E⊗e Jahn–Teller model: bounds on ⟨σz⟩

A doublet (σz = ±1, σ₊ = σ₋† = |↑⟩⟨↓|) couples to the two circular components a and b of an untruncated vibration. In units of a's quantum,
H = a†a + b†b + 1.5(aσ₊ + a†σ₋) + 1.5(b†σ₊ + bσ₋).
Enclose ⟨σz⟩ in the lowest of the states that H connects to |0,0,↓⟩ (no quanta in a, none in b).

Bounds are rounded outwards (lower ones down, upper ones up), and pivots are rounded down. Widths come from the printed numbers.

aσ₊ annihilates |0,0,↓⟩, and b†σ₊ and a†σ₋ alternately generate |0,0,↓⟩, |0,1,↑⟩, |1,1,↓⟩, |1,2,↑⟩, |2,2,↓⟩, …. In this chain d(n) = ⟨n|H|n⟩ and β(n) = ⟨n−1|H|n⟩², counting sites from 0.
|j,j,↓⟩: d(2j) = j + j = 2j, β(2j) = 2.25j.
|j,j+1,↑⟩: d(2j+1) = j + (j+1) = 2j + 1, β(2j+1) = 2.25(j+1).
Thus d = 0, 1, 2, 3, 4, 5, 6, 7, … and β = 0, 2.25, 2.25, 4.5, 4.5, 6.75, 6.75, 9, ….

The lowest state is a trial state for H + εσz, whose lowest level therefore obeys E(ε) ≤ E(0) + ε⟨σz⟩. So E(0) is needed from above, and E(±ε) from below. The state ψ = (99, −100, 68, −42, 21, −10, 4, −1) has Σψ² = 26747 and Σdψ² = 10000 + 9248 + 5292 + 1764 + 500 + 96 + 7 = 26907, and the links subtract 2(9900√2.25 + 6800√2.25 + 2856√4.5 + 882√4.5 + 210√6.75 + 40√6.75 + 4√9) ≥ 67282, so ⟨H⟩ ≤ (26907 − 67282)/26747 ≤ −1.5095. Its own value of σz, (−9801 + 10000 − 4624 + 1764 − 441 + 100 − 16 + 1)/26747 ≈ −0.113, is no bound.

For ε = 0.05, d(2j) = 2j − 0.05 and d(2j+1) = 2j + 1.05. For any weight q > 0, a link can lower the energy by at most qψ(n)² + (β/q)ψ(n−1)², by a completed square. So H ≥ diag R, with R(n) = d(n) − q(n) − β(n+1)/q(n+1) and q(0) = 0. The weights q(2j) = 1.5j and q(2j+1) = 1.5(j+1) give
R(2j) = 2j − 0.05 − 1.5j − 1.5 = 0.5j − 1.55,
R(2j+1) = 2j + 1.05 − 1.5(j+1) − 1.5 = 0.5j − 1.95.
Beyond site 7, R(n) ≥ R(9) = 0.05 ≥ x = −1.5162, so there the pivots of H − x, eliminated inwards by p(n) = d(n) − x − β(n+1)/p(n+1), are at least q(n). From q(8) = 6, rounding down:
p(7): 8.5662 − 9/6 → 7.0662
p(6): 7.4662 − 9/7.0662 → 6.1925
p(5): 6.5662 − 6.75/6.1925 → 5.4761
p(4): 5.4662 − 6.75/5.4761 → 4.2335
p(3): 4.5662 − 4.5/4.2335 → 3.5032
p(2): 3.4662 − 4.5/3.5032 → 2.1816
p(1): 2.5662 − 2.25/2.1816 → 1.5348
p(0): 1.4662 − 2.25/1.5348 → 0.0002
All are positive, so E(0.05) ≥ −1.5162.

For ε = −0.05, d(2j) = 2j + 0.05 and d(2j+1) = 2j + 0.95. The same q gives R(2j) = 0.5j − 1.45 and R(2j+1) = 0.5j − 2.05. Beyond site 7, R(n) ≥ R(9) = −0.05 ≥ x = −1.5047, and from q(8) = 6:
p(7): 8.4547 − 9/6 → 6.9547
p(6): 7.5547 − 9/6.9547 → 6.2606
p(5): 6.4547 − 6.75/6.2606 → 5.3765
p(4): 5.5547 − 6.75/5.3765 → 4.2992
p(3): 4.4547 − 4.5/4.2992 → 3.4079
p(2): 3.5547 − 4.5/3.4079 → 2.2342
p(1): 2.4547 − 2.25/2.2342 → 1.4476
p(0): 1.5547 − 2.25/1.4476 → 0.0004
So E(−0.05) ≥ −1.5047.

Hence ⟨σz⟩ ≥ (−1.5162 + 1.5095)/0.05 = −0.134 and ⟨σz⟩ ≤ (−1.5095 + 1.5047)/0.05 = −0.096. With more digits in the energies:
last site kept | ε | lower | upper | width/range of σz
3 | ±0.1 | −0.96 | 0.80 | 0.88
3 | ±0.01 | −8.7 | 8.5 | 8.6
3 | ±0.001 | −86 | 86 | 86
7 | ±0.1 | −0.141 | −0.090 | 0.026
7 | ±0.01 | −0.132 | −0.099 | 0.017
7 | ±0.001 | −0.26 | 0.03 | 0.15
13 | ±0.1 | −0.139 | −0.092 | 0.024
13 | ±0.01 | −0.1180 | −0.1132 | 0.0024
13 | ±0.001 | −0.11584 | −0.11536 | 2.4e-4

The curvature −E″(0) ≈ 0.46 adds about 0.46|ε| to the width at small ε, while errors in the energies are divided by |ε|. From the row with last site 13 and ε = ±0.001, −0.11584 ≤ ⟨σz⟩ ≤ −0.11536.